Local energies of the spin-1 Heisenberg chain with single-ion anisotropy

Each site n ∈ ℤ has a spin Sₙ of length 1 (ħ = 1), and

H = Σₙ [−Sₙ·Sₙ₊₁ + 2 (Sᶻₙ)²].

Bound the ground-state energy per site, e, by Barta's inequality with Jastrow functions.

Bounds are rounded outwards (lower ones down, upper ones and ⟨H⟩ up), but values after ≈ are rounded to the nearest. Gaps come from the printed bounds.

No off-diagonal element in the z basis is positive. The ground state is then nonnegative, so for any ψ > 0, e is an average of the local energy Hψ/ψ per site over configurations, and at least its minimum. For spins of length s and z component m, put ψ = φ Π √binomial(2s, s + m). A step from m to m ± 1 then contributes s ∓ m in place of a square root. In patterns, +, 0 and − are m = 1, 0 and −1.

For φ = 1 the local energy is 1 on the repeated pattern +, −1 on 0, 0 on +0, 1/3 on ++0, −1/3 on +00 and −0.5 on +000, and a search of all patterns finds nothing lower than −1.

For φ = Πₙ u^((Sᶻₙ)²), lowering Sᶻₙ and raising Sᶻₙ₊₁ multiplies φ by u^(−2Sᶻₙ + 2Sᶻₙ₊₁ + 2) (with the values before the move).

pattern | local energy | at u = 3/4
+ | 1 | 1.0000
0 | −u² | −0.5625
+0 | 0 | 0.0000
+− | 3 − 2u⁻² | −0.5556
+000 | −0.5u² | −0.2813

Each piece of the local energy depends on at most two consecutive spins, so a configuration is a path through overlapping words, and the lowest is a cycle. The table shows a few, including the lowest from a search of them all, the pattern 0, so e ≥ −0.5625. In units of 1/144, the pieces that depend on a word's last spin and on none later add up to 144 on ++, −144 on +0, −80 on +−, 144 on 0+, −81 on 00, 144 on 0−, −80 on −+, −144 on −0, 144 on −−. With V equal to −63 on +, 0 on 0, −63 on −, adding V(word without its first spin) − V(word without its last) brings each to −81 or more.

For φ = Πₙ u^((Sᶻₙ)²) v^(SᶻₙSᶻₙ₊₁), lowering Sᶻₙ and raising Sᶻₙ₊₁ multiplies φ by u^(−2Sᶻₙ + 2Sᶻₙ₊₁ + 2) v^(−Sᶻₙ₋₁ + Sᶻₙ − Sᶻₙ₊₁ + Sᶻₙ₊₂ − 1).

pattern | local energy | at u = 2/3, v = 11/12
+ | 1 | 1.0000
0 | −u²v⁻¹ | −0.4848
+0 | 1 − v | 0.0833
+− | 3 − 2u⁻²v³ | −0.4661
++−− | 2 − u⁻²v⁻¹ | −0.4545

With words of four spins, the search finds no cycle below the pattern 0, so e ≥ −16/33 ≈ −0.4848.

A matrix-product state of bond dimension 32 gives e ≤ −0.381. Each row below optimizes one factor for every product of z components of its type and of even degree. The factors printed above were simplified, so a row of the same type can do better. A gap is the distance to −0.381 as a fraction of that bound's depth below the infinite-temperature energy of 4/3.

products | factors | e ≥ | gap | some lowest patterns | ⟨H⟩ in ψ | time
one site | 1 | −0.562 | 11% | 0, +− | −0.201 | 0.01 s
pairs, distance ≤ 1 | 2 | −0.482 | 5.9% | 0, +−, ++−− | −0.254 | 0.01 s
pairs, distance ≤ 2 | 3 | −0.482 | 5.9% | 0, +−, ++− | −0.250 | 0.01 s
pairs, distance ≤ 3 | 4 | −0.466 | 5.0% | 0, +−, ++−0− | −0.287 | 0.04 s
pairs, distance ≤ 4 | 5 | −0.466 | 5.0% | 0, +−, ++−0− | not computed | 0.3 s
degree ≤ 4, distance ≤ 2 | 8 | −0.420 | 2.3% | 0, +−, +−0 | −0.298 | 0.04 s
degree ≤ 4, distance ≤ 3 | 17 | −0.403 | 1.3% | 0, +−, +0−0 | −0.307 | 0.3 s

So local energies and that state give −0.403 ≤ e ≤ −0.381. The lower bound comes from the optimized factors of the row “degree ≤ 4, distance ≤ 3”, by a separate certificate that is not printed. For comparison, locally translation-invariant density matrices on five spins give e ≥ −0.403 (0.5 s).